Effective mass along ∇x from the ground state's density, in a square lattice with plane group p4gm

In the infinite continuum, H = −∇² + (∇²√ρ)/√ρ has ground state √ρ, where

ρ = 1 − 0.5 C₁
C₁ = sin 3x sin 2y − sin 2x sin 3y

For small k along ∇x the lowest band is φ|k|². Bound φ = m/m*, which is also a mean-field condensate's superfluid fraction at this density.

Bounds are rounded outwards (lower ones down, upper ones up). Percentages come from the printed numbers.

For periodic u, the state √ρ exp(iκ(x + u)) has energy κ²J, where J = ⟨ρ|∇(x + u)|²⟩ is a mean over the cell. The best u is exact to order κ², so φ = min J. Subdividing the cell proves 0.09 ≤ ρ ≤ 1.91, so φ ≥ 0.09. By Cauchy–Schwarz, any conserved current also gives a lower bound. A uniform one gives φ ≥ 1/⟨1/ρ⟩ ≥ 0.81, and straight streamlines (Leggett) the mean of each line's harmonic mean, φ ≥ 0.83. At fixed x, ρ averages to 1, so no u(x) improves on φ ≤ 1.

Any u has a residual r = ∇·ρ∇(x + u), and correcting it would lower J by exactly ⟨r (−∇·ρ∇)⁻¹ r⟩. Replacing ρ there by its extremes puts the minimum between J − R/0.09 and J − R/1.91, where R = ⟨r (−∇²)⁻¹ r⟩. These ten waves are needed, with −∇²f = tf:

wave | t | mean square
f₁ = cos 3x sin 2y | 13 | 1/4
f₂ = cos 2x sin 3y | 13 | 1/4
f₃ = sin x cos y | 2 | 1/4
f₄ = sin 4x | 16 | 1/2
f₅ = sin 5x cos y | 26 | 1/4
f₆ = sin x cos 5y | 26 | 1/4
f₇ = sin 6x | 36 | 1/2
f₈ = sin 5x cos 5y | 50 | 1/4
f₉ = sin 6x cos 4y | 52 | 1/4
f₁₀ = sin 4x cos 6y | 52 | 1/4

∇x·∇C₁ = 3 f₁ − 2 f₂. So u = 0 has r = −1.5 f₁ + f₂ and R = 1.5²×(1/4)/13 + 1²×(1/4)/13 ≈ 0.06250, giving 0.305 ≤ φ ≤ 0.968, which gains nothing from below. Next vary u in f₁ and f₂.

−∇·(C₁∇f₁) = (1/4) f₃ − (13/4) f₅ − (13/4) f₆ + (9/2) f₇ + (25/4) f₈ − (13/2) f₉
−∇·(C₁∇f₂) = (1/4) f₃ − 2 f₄ + (13/4) f₅ − (13/4) f₆ − (25/4) f₈ + (13/2) f₁₀

With coefficients c₁ and c₂, J = 1 + 0.75 c₁ − 0.5 c₂ + 3.25 c₁² + 3.25 c₂². Near its minimum, u = −0.12 f₁ + 0.08 f₂ has J ≈ 0.9376 and
r = 0.06 f₁ − 0.04 f₂ − 0.005 f₃ − 0.08 f₄ + 0.325 f₅ + 0.065 f₆ − 0.27 f₇ − 0.625 f₈ + 0.39 f₉ + 0.26 f₁₀.
Then R ≈ 0.00538 (its largest parts being 36% from f₈, 19% from f₅ and 19% from f₇), so 0.877 ≤ φ ≤ 0.935. The best u has the symmetry of ∇x·∇ρ, and all such waves up to a cutoff give:

symmetrized waves in u | J ≤ | φ ≥ | φ ≤ | width/(1 − φ) | time
11 with t ≤ 13 | 0.938 | 0.883 | 0.935 | 75% | 1 ms
25 with t ≤ 32 | 0.937 | 0.892 | 0.935 | 62% | 1 ms
56 with t ≤ 72 | 0.9318 | 0.9248 | 0.9315 | 9.7% | 1 ms
124 with t ≤ 157 | 0.93086 | 0.93012 | 0.93082 | 1.0% | 2 ms
273 with t ≤ 346 | 0.930723 | 0.930650 | 0.930719 | 0.10% | 5 ms
401 with t ≤ 509 | 0.930711 | 0.930694 | 0.930710 | 0.023% | 8 ms

So 1.074448 ≤ m*/m ≤ 1.074468. Second order in ρ − 1 gives 1 − 0.06250, which is provably too high, by about 9.8% of 1 − φ.

Changing the modulation gives:

ρ | second order | certified φ
1 − 0.25 C₁ | 0.9844 | [0.9840, 0.9841]